Bazley's bounds for two particles on a sphere around a magnetic monopole, with softened dipolar repulsion

Two charged particles on a sphere that is pierced evenly by five flux quanta have H = ½(π₁² + π₂²) + V, with V = 50/(1 + r³) along the chord r, for unit radius. The π are kinetic momenta, every Landau level is kept, and there is no Zeeman term. E is the second level with total angular momentum 0, whose states are spatially antisymmetric.

Bounds are rounded outwards (lower ones down, upper ones up). Gaps come from the printed numbers.

Write the state as f(r) times the free state in the lowest Landau level. On f, H = 5/2 + K + V, and means ⟨…⟩ have the weight r¹¹ on [0, 2]. Here Krᵏ = ¼k(k + 12) rᵏ − k(k + 10) rᵏ⁻², so Kr² = −24 + 7r² and Kr⁴ = −56r² + 16r⁴. ⟨Krᵏ⟩ = 0 and ⟨r⟩ = 24/13 give ⟨r²⟩ = 24/7, ⟨r³⟩ = 32/5, ⟨r⁴⟩ = 12, ⟨r⁵⟩ = 384/17, ⟨r⁶⟩ = 128/3, ⟨r⁷⟩ = 1536/19, ⟨r⁸⟩ = 768/5, ⟨r⁹⟩ = 2048/7 and ⟨r¹¹⟩ = 24576/23.

K has eigenfunctions f₀ = 1, f₁ = 1 − (7/24)r² and f₂ = 1 − (2/3)r² + (3/28)r⁴, at 0, 7 and 16, and ⟨f₁²⟩ = ⟨1 − (7/12)r² + (49/576)r⁴⟩ = 1 − 2 + 49/48 = 1/48 and ⟨f₂²⟩ = ⟨1 − (4/3)r² + (83/126)r⁴ − (1/7)r⁶ + (9/784)r⁸⟩ = 1 − 32/7 + 166/21 − 128/21 + 432/245 = 1/735. If P projects on the first n, Schwarz's inequality gives Bazley's V ≥ P(PV⁻¹P)⁻¹P. K plus this smaller operator is an n × n matrix with all other levels untouched, so its levels are lower bounds. V⁻¹ = (1 + r³)/50 needs
⟨f₀|1 + r³|f₀⟩ = ⟨1 + r³⟩ = 1 + 32/5 = 37/5
⟨f₀|1 + r³|f₁⟩ = ⟨1 − (7/24)r² + r³ − (7/24)r⁵⟩ = 1 − 1 + 32/5 − 112/17 = −16/85
⟨f₁|1 + r³|f₁⟩ = ⟨1 − (7/12)r² + r³ + (49/576)r⁴ − (7/12)r⁵ + (49/576)r⁷⟩ = 3141/25840
⟨f₀|1 + r³|f₂⟩ = ⟨1 − (2/3)r² + r³ + (3/28)r⁴ − (2/3)r⁵ + (3/28)r⁷⟩ = 32/11305
⟨f₁|1 + r³|f₂⟩ = ⟨1 − (23/24)r² + r³ + (19/63)r⁴ − (23/24)r⁵ − (1/32)r⁶ + (19/63)r⁷ − (1/32)r⁹⟩ = −16/1785
⟨f₂|1 + r³|f₂⟩ = ⟨1 − (4/3)r² + r³ + (83/126)r⁴ − (4/3)r⁵ − (1/7)r⁶ + (83/126)r⁷ + (9/784)r⁸ − (1/7)r⁹ + (9/784)r¹¹⟩ = 1111/156009.
Normalized, V⁻¹ ≈ [[0.1480, −0.02608, 0.001535], [−0.02608, 0.1167, −0.03367], [0.001535, −0.03367, 0.1047]], which is inverted before rounding.
For n = 2, inverting and adding K gives [[7.034, 1.572], [1.572, 15.921]], with second eigenvalue 11.4775 + √(4.4435² + 1.572²) ≈ 16.191. Merging all its eigenvalues, 6.764 and 16.191, with the untouched 16, 27, … leaves E − 5/2 ≥ 16.000.
For n = 3, inverting and adding K gives [[7.053, 1.705, 0.445], [1.705, 16.858, 3.146], [0.445, 3.146, 26.558]], with second eigenvalue 16.175 < 27, so E − 5/2 ≥ 16.174.

Rayleigh–Ritz in the same functions gives upper bounds. Here are the bounds on E − 5/2, with gaps relative to V's shift of this level, about 9.18.
n | lower | upper | gap
2 | 16.000 | 17.250 | 14%
3 | 16.1747 | 16.1830 | 0.090%
4 | 16.17801 | 16.17857 | 0.0061%
8 | 16.17834864157 | 16.17834864224 | 7.3×10⁻⁹%
Altogether 18.67834864157 ≤ E ≤ 18.67834864224.